The π population of C2 in 2-aminothiazole from energy bounds alone

2-Aminothiazole, C₃H₄N₂S, has the SMILES Nc1nccs1, whose order numbers its heavy atoms. It is held planar, with these (y, z) in Å: N1 (0.10, 2.07), C2 (0.07, 0.70), N3 (−1.05, 0.02), C4 (−0.77, −1.33), C5 (0.55, −1.67), S6 (1.50, −0.25), H on N1 (−0.78, 2.56), H on N1 (0.96, 2.59). The other hydrogens lie on the outer bisectors, with C–H = 1.09 Å. Ĥ is the Coulomb Hamiltonian of 8 π electrons (44 more are frozen) in 6 orbitals: π₁² π₂² π₃² π₄² of Hartree–Fock (RHF) in cc-pVDZ, and the 2 virtual π combinations closest to the STO-3G space. Its rounded integrals define a finite-basis problem, not the continuum one. Energies are in mEh, with totals counted from E(RHF) = −622.361 Eh. The Fock levels are π₁ −580 (31% on C2), π₂ −462 (53% on N1), π₃ −381 (53% on S6), π₄ −297 (33% on C5), π₅ 242 (38% on C2) and π₆ 346 (37% on C4). Percentages are uncertified weights of orbitals on atoms and, below, of vectors in excitations i → a of the RHF determinant (only the largest are listed).

ψ is the lowest of 105 ¹A′ states (in Cs), and A is the π population of C2, the number of electrons in its atomic orbital. Operators are projected on these states. Atomic orbitals are the valence STO-3G functions, projected on the active orbitals and Löwdin-orthogonalized. Enclose ⟨A⟩ in ψ from the concavity of the lowest energy of Ĥ + λA, using a sharp floor under the second level and these trial states, found anew at each λ in fixed orbitals: Ritz vectors in the Hartree–Fock determinant's Krylov spaces. Bounds are rounded outwards. Widths are taken from the printed bounds; other table entries, intermediate steps and diagnostics use unrounded values.

As exceptions, the worked example's bounds on ⟨A⟩, its δ, each λ* and ratios quoted in the text come from the printed numbers. The Ritz bound U is rounded up, and Temple's L down.

Shell by shell, RHF gives 2×0.3068 (π₁) + 2×0.0281 (π₂) + 2×0.0042 (π₃) + 2×0.1140 (π₄) ≈ 0.906. A's spectrum lies between A₋ = 0 and A₊ = 2. With ψ as a trial state, the lowest ¹A′ level of Ĥ + λ(A − 0.91) obeys E₀(λ) ≤ E₀(0) + λ(⟨A⟩ − 0.91). So ⟨A⟩ is enclosed by a Ritz bound U ≥ E₀(0) and Temple's L = E − σ²/(β − E) ≤ E₀(±λ), where E and σ are a trial state's mean energy and spread. β is the second level (at λ = 0, 27% π₄ → π₆) rounded down, and is proved by an untimed Cholesky factorization after lifting the lowest state. λ is in mEh.

Krylov 4 (4 functions) has U = −44.373. At λ = 20, L = −43.9415 − 13.737²/(287 + 43.9415) ≈ −44.512, so ⟨A⟩ ≥ 0.91 + (−44.512 + 44.373)/20 ≈ 0.903. At λ = −20, L = −45.4032 − 15.310²/(276 + 45.4032) ≈ −46.133, so ⟨A⟩ ≤ 0.91 + (−44.373 + 46.133)/20 ≈ 0.998.
λ | E | σ | β | L | ⟨A⟩
−100 | −55.463 | 18.7 | 248 | −56.619 | ≤ 1.033
−50 | −48.065 | 16.6 | 266 | −48.944 | ≤ 1.002
−20 | −45.403 | 15.3 | 276 | −46.133 | ≤ 0.998
−10 | −44.814 | 14.9 | 278 | −45.501 | ≤ 1.023
−5 | −44.575 | 14.7 | 280 | −45.239 | ≤ 1.084
0 | −44.374 | 14.5 | 281 | −45.018 | –
5 | −44.210 | 14.3 | 283 | −44.833 | ≥ 0.818
10 | −44.083 | 14.1 | 284 | −44.688 | ≥ 0.878
20 | −43.941 | 13.7 | 287 | −44.512 | ≥ 0.903
50 | −44.409 | 13.1 | 294 | −44.914 | ≥ 0.899
100 | −48.144 | 13.8 | 299 | −48.697 | ≥ 0.866

Summed over excited states, the uncertified curvature −E₀″(0) is χ = 2×0.177²/340 (57% π₄ → π₅) + 2×0.254²/548 (36% π₂ → π₆) + 2×0.404²/557 (39% π₁ → π₅) + 2×0.235²/627 (56% π₁ → π₆) + … ≈ 0.00150. If the uncertainty δ = U − L(0) = 0.645 and χ stayed constant, ±λ would give a width of 2δ/λ + χλ, which is least, 0.088, at λ* = √(1.290/0.00150) ≈ 29. Of the actual 0.095, rounding aside, about 43% comes from the errors of L, 32% from curvature and the rest from the error of U. Upper bounds E cannot replace L: doing so at λ = ±1 would claim [0.94579, 0.94728], and miss the true 0.94816.

For each trial space, trying round λ in a range set by λ*, the excitation gap and A's spread, and with the width in units of 0.0420, the distance from RHF's 0.9062 to the uncertified true 0.9482:
trial | dimension | ms each | δ | λ* | best λ tried | lower | upper | width
RHF | 1 | <0.1 | 140 | 430 | ±200 | A₋ | A₊ | 48
Krylov 2 | 2 | 0.2 | 14 | 140 | ±100 | 0.72 | 1.21 | 12
Krylov 4 | 4 | 0.4 | 0.65 | 29 | ±20 | 0.903 | 0.998 | 2.3
Krylov 6 | 6 | 0.6 | 0.070 | 9.7 | ±10 | 0.934 | 0.964 | 0.71
Krylov 8 | 8 | 0.9 | 0.0044 | 2.4 | ±2 | 0.9444 | 0.9519 | 0.18

From Krylov 4 to Krylov 8, δ shrinks 150-fold and the width 13-fold. The RHF value, 0.90621, is first excluded by Krylov 6, and Krylov 8 proves that correlation in this space raises ⟨A⟩ by 0.0381 to 0.0457. Of the uncertified shift, 0.0420, changes of occupation (chiefly π₁ −0.019, π₃ −0.019, π₄ −0.057, π₅ +0.060 and π₆ +0.051) supply 0.0183. The other 0.0237 is off-diagonal, A_pq times the density matrix, with its largest terms from π₁–π₅ (2×0.340×0.0184 ≈ 0.013), π₄–π₅ (2×0.208×0.0293 ≈ 0.012) and π₁–π₆ (2×0.228×0.0120 ≈ 0.0055).

Varying N1–C2 (moving its two sides rigidly), with new orbitals, Krylov 8 gives:
N1–C2 | RHF value | β − U | δ | λ | lower | upper
1.20 Å | 0.876 | 339 | 0.0048 | ±2 | 0.9169 | 0.9247
1.37 Å | 0.906 | 326 | 0.0044 | ±2 | 0.9444 | 0.9519
1.50 Å | 0.926 | 317 | 0.0039 | ±2 | 0.9602 | 0.9673
1.60 Å | 0.939 | 313 | 0.0035 | ±2 | 0.9698 | 0.9764

So ⟨A⟩ rises at each step from 1.20 Å to 1.60 Å.